Stability against breakup of charges (−1, +4, −1, −1) of masses (5, 2, 1.5, 1)

Four point charges move in continuous three-dimensional space, with H = Σ pᵢ²/2mᵢ + Σᵢ<ⱼ qᵢqⱼ/rᵢⱼ and ħ = 1. Particles 1 to 4 have charges −1, +4, −1, −1 and masses 5, 2, 1.5, 1. E is the bottom of the spectrum, at zero total momentum. Labels such as 12 name groups of particles. Is there a bound state, and by how much?

All bounds are rounded outwards (lower ones down, upper ones up). Percentages come from the printed numbers and, except the first trial function's, are rounded down.

By the HVZ theorem the continuum starts at the lowest breakup into two fragments. A trial energy proves binding only against lower bounds on those. A fragment with no attraction counts as 0, and a pair with attraction −g/r and ν = 1/mᵢ + 1/mⱼ has −g²/(2ν). Triples are bounded below by a verified local energy (Barta) or by their pairs. Upper bounds come from Gaussians or from their own breakups. Rounded outwards:
12: g = 4, ν = 0.7, energy [−11.4286, −11.4285]
23: g = 4, ν = 7/6, energy [−6.8572, −6.8571]
24: g = 4, ν = 1.5, energy [−5.3334, −5.3333]
123: [−16.5431, −16.5087], at least 44% below its pair 12
124: [−15.1906, −15.1557], at least 32% below its pair 12
234: [−10.6185, −10.6000], at least 54% below its pair 23

The breakups are:
fragments | their charges | energy
123 + 4 | +2, −1 | [−16.5431, −16.5087]
124 + 3 | +2, −1 | [−15.1906, −15.1557]
12 + 34 | +3, −2 | [−11.4286, −11.4285]
234 + 1 | +2, −1 | [−10.6185, −10.6000]
14 + 23 | −2, +3 | [−6.8572, −6.8571]
13 + 24 | −2, +3 | [−5.3334, −5.3333]
134 + 2 | −3, +4 | 0
The lowest is 123 + 4. If the lowest breakup has oppositely charged fragments, their 1/r tail binds them. Here every breakup is of that type. So the system is bound whatever a trial function gives.

A first trial function is exp(−Σ aᵢⱼrᵢⱼ²), with a₁₂ = 8.8, a₂₃ = 2.0, a₂₄ = 0.79 and the rest zero. Its kinetic energy is (3/2)Σaν ≈ (3/2)(8.8 × 0.7 + 2.0 × 7/6 + 0.79 × 1.5) ≈ 14.52. Each ⟨1/r⟩ is √(8/(πΩ)), where Ω is the pair's resistance in a network of conductances aᵢⱼ: Ω₁₂ = 0.1136, Ω₁₃ = 0.6136, Ω₁₄ = 1.379, Ω₂₃ = 0.5000, Ω₂₄ = 1.266, Ω₃₄ = 1.766. The potential energy is −4 × 4.735 + 2.037 + 1.359 − 4 × 2.257 − 4 × 1.418 + 1.201 ≈ −29.04. The total, about −14.52, is 12% short of −16.5431.

Sums of such Gaussians, with every aᵢⱼ locally optimized as a random search adds terms, under a growing cap on their widths, give in ball arithmetic the upper bounds U. Margins are relative, and rounded down.
Gaussians | U | margin below −16.5431 | below −16.5087 (no proof) | seconds
1 | −15.51 | −6.25% | −6.05% | 0.02
3 | −17.55 | 6.08% | 6.30% | 0.08
8 | −18.35 | 10.9% | 11.1% | 0.3
20 | −18.5719 | 12.2% | 12.4% | 1
60 | −18.6220 | 12.5% | 12.8% | 2.8
200 | −18.6256 | 12.5% | 12.8% | 13

U first passes −16.5431 with three Gaussians. The system is bound, by at least 2.08. A separate splitting of H into triples gives E ≥ −18.863, so the binding energy is at most 2.36.

In the last trial state (⟨1/r⟩ is rounded so as to raise the energy, and ⟨r⟩ is uncertified):
pairs | qᵢqⱼ | ⟨1/r⟩ | ⟨r⟩ | ⟨r⟩ of the pair alone
12 | −4 | 5.7045 | 0.263 | 0.263
13 | +1 | 2.6319 | 0.523 | –
14 | +1 | 1.8844 | 0.760 | –
23 | −4 | 3.0538 | 0.497 | 0.438
24 | −4 | 2.0608 | 0.746 | 0.563
34 | +1 | 1.5097 | 0.899 | –